Thermal correlation of the spin-½ Heisenberg ferromagnet on the CdSO₄ net at T = 12

The infinite CdSO₄ net has sites A and B in each cell (x,y,z). The bonds are A–A(0,1,0), A–B, A–B(0,0,−1), B–B(1,0,0) and their translates, where a bare letter means cell 0. Each site has Pauli matrices σ = (X, Y, Z), and H is the sum of −σᵢ·σⱼ over bonds. Bound ⟨Z₁Z₂⟩, where spin 1 is on A and spin 2 is on A(0,1,0), in any equilibrium state at temperature T = 12 that has all of H's symmetries.

Bounds are rounded outwards (lower ones down, upper ones up), unless marked "about". Gaps come from the printed numbers.

In equilibrium no local operator a can lower the free energy, which gives the energy–entropy balance ⟨a†[H,a]⟩/T ≥ ⟨a†a⟩ ln(⟨a†a⟩/⟨aa†⟩). The right side is convex, and so at least its tangent (1 + t)⟨a†a⟩ − c⟨aa†⟩ whenever c ≥ eᵗ.

Number the nearby sites 3 = A(0,−1,0), 4 = B, 5 = B(0,0,−1), 6 = A(0,2,0), 7 = B(0,1,0), 8 = B(0,1,−1). Then [H, Z₁] = 2iY₁X₂ + 2iY₁X₃ − 2iX₁Y₂ − 2iX₁Y₃ + 2iY₁X₄ − 2iX₁Y₄ + 2iY₁X₅ − 2iX₁Y₅, and so on. Symmetry, with complex conjugation, reduces the averages needed below to m₁ = ⟨Z₁Z₂⟩, m₂ = ⟨Z₁Z₄⟩, m₃ = ⟨Z₂Z₃⟩ and m₄ = ⟨Z₂Z₄⟩. Each inequality is scaled to whole numbers.

For a lower bound:
a = X₁X₂ − Y₁Y₂ has ⟨a†a⟩ = 2 + 2m₁, ⟨aa†⟩ = 2 + 2m₁ and ⟨a†[H,a]⟩ = 16m₁ + 32m₂ + 8m₃ + 16m₄, and with t = 0, c = 1 gives 2m₁ + 4m₂ + m₃ + 2m₄ ≥ 0.
a = X₂ − X₁ − iY₁Z₂ has ⟨a†a⟩ = 3 − 6m₁, ⟨aa†⟩ = 3 + 2m₁ and ⟨a†[H,a]⟩ = −8 + 44m₁ + 32m₂ − 8m₃ − 16m₄, and with t = 1/4, c = 9/7 gives −47 + 1154m₁ + 224m₂ − 56m₃ − 112m₄ ≥ 0.
The positive operator (1 − X₁X₄)(1 − Y₁Y₄) gives 1 − 3m₂ ≥ 0.
Added with weights 53, 1, 141, these make 94 + 1260m₁ + 13m₂ − 3m₃ − 6m₄ ≥ 0. As no m exceeds 1 in size, m₁ ≥ −29/315, about −0.092.

For an upper bound:
a = X₁X₂ + Y₁Y₂ + Z₁Z₂ has ⟨a†a⟩ = 3 − 6m₁, ⟨aa†⟩ = 3 − 6m₁ and ⟨a†[H,a]⟩ = 24m₁ + 48m₂ − 24m₃ − 48m₄, and with t = 0, c = 1 gives m₁ + 2m₂ − m₃ − 2m₄ ≥ 0.
a = X₂ − X₁ + iY₁Z₂ − iZ₁Y₂ has ⟨a†a⟩ = 4 + 4m₁, ⟨aa†⟩ = 4 − 12m₁ and ⟨a†[H,a]⟩ = 16 + 40m₁ + 48m₂ + 8m₃ + 16m₄, and with t = 1, c = 11/4 gives 13 − 113m₁ + 12m₂ + 2m₃ + 4m₄ ≥ 0.
The positive operator (1 − X₁X₄)(1 − Y₁Y₄) gives 1 − 3m₂ ≥ 0.
Added with weights 2, 1, 5, these make 18 − 111m₁ + m₂ ≥ 0. As no m exceeds 1 in size, m₁ ≤ 19/111, about 0.171.

Imposing this for every a on k connected sites, at 12 equally spaced t up to ±0.6875, with stationarity and positive density matrices on k + 1 sites, is a semidefinite program. Gaps are relative to a 14-site cluster's uncertified 0.074.
k | shapes of k sites | unknown averages | m₁ ≥ | m₁ ≤ | gap | time
1 | 1 | 2 | −0.337 | 0.334 | 907% | 0.05 s
2 | 2 | 5 | 0.013 | 0.118 | 142% | 0.2 s
3 | 3 | 46 | 0.039 | 0.106 | 91% | 1 s

At k = 3, the range is [−0.667, 0.334] without the balance inequalities, [0.033, 0.194] with only the negative t, [0.036, 0.106] with only the positive t, and [0.038, 0.108] with four t up to ±0.5625. Leaving out stationarity changes neither end by as much as 0.001. At other temperatures, with the t spaced to suit, it is [0.018, 0.023] at T = 48, [0.030, 0.048] at T = 24, [0.026, 0.218] at T = 6 and [−0.020, 0.315] at T = 3.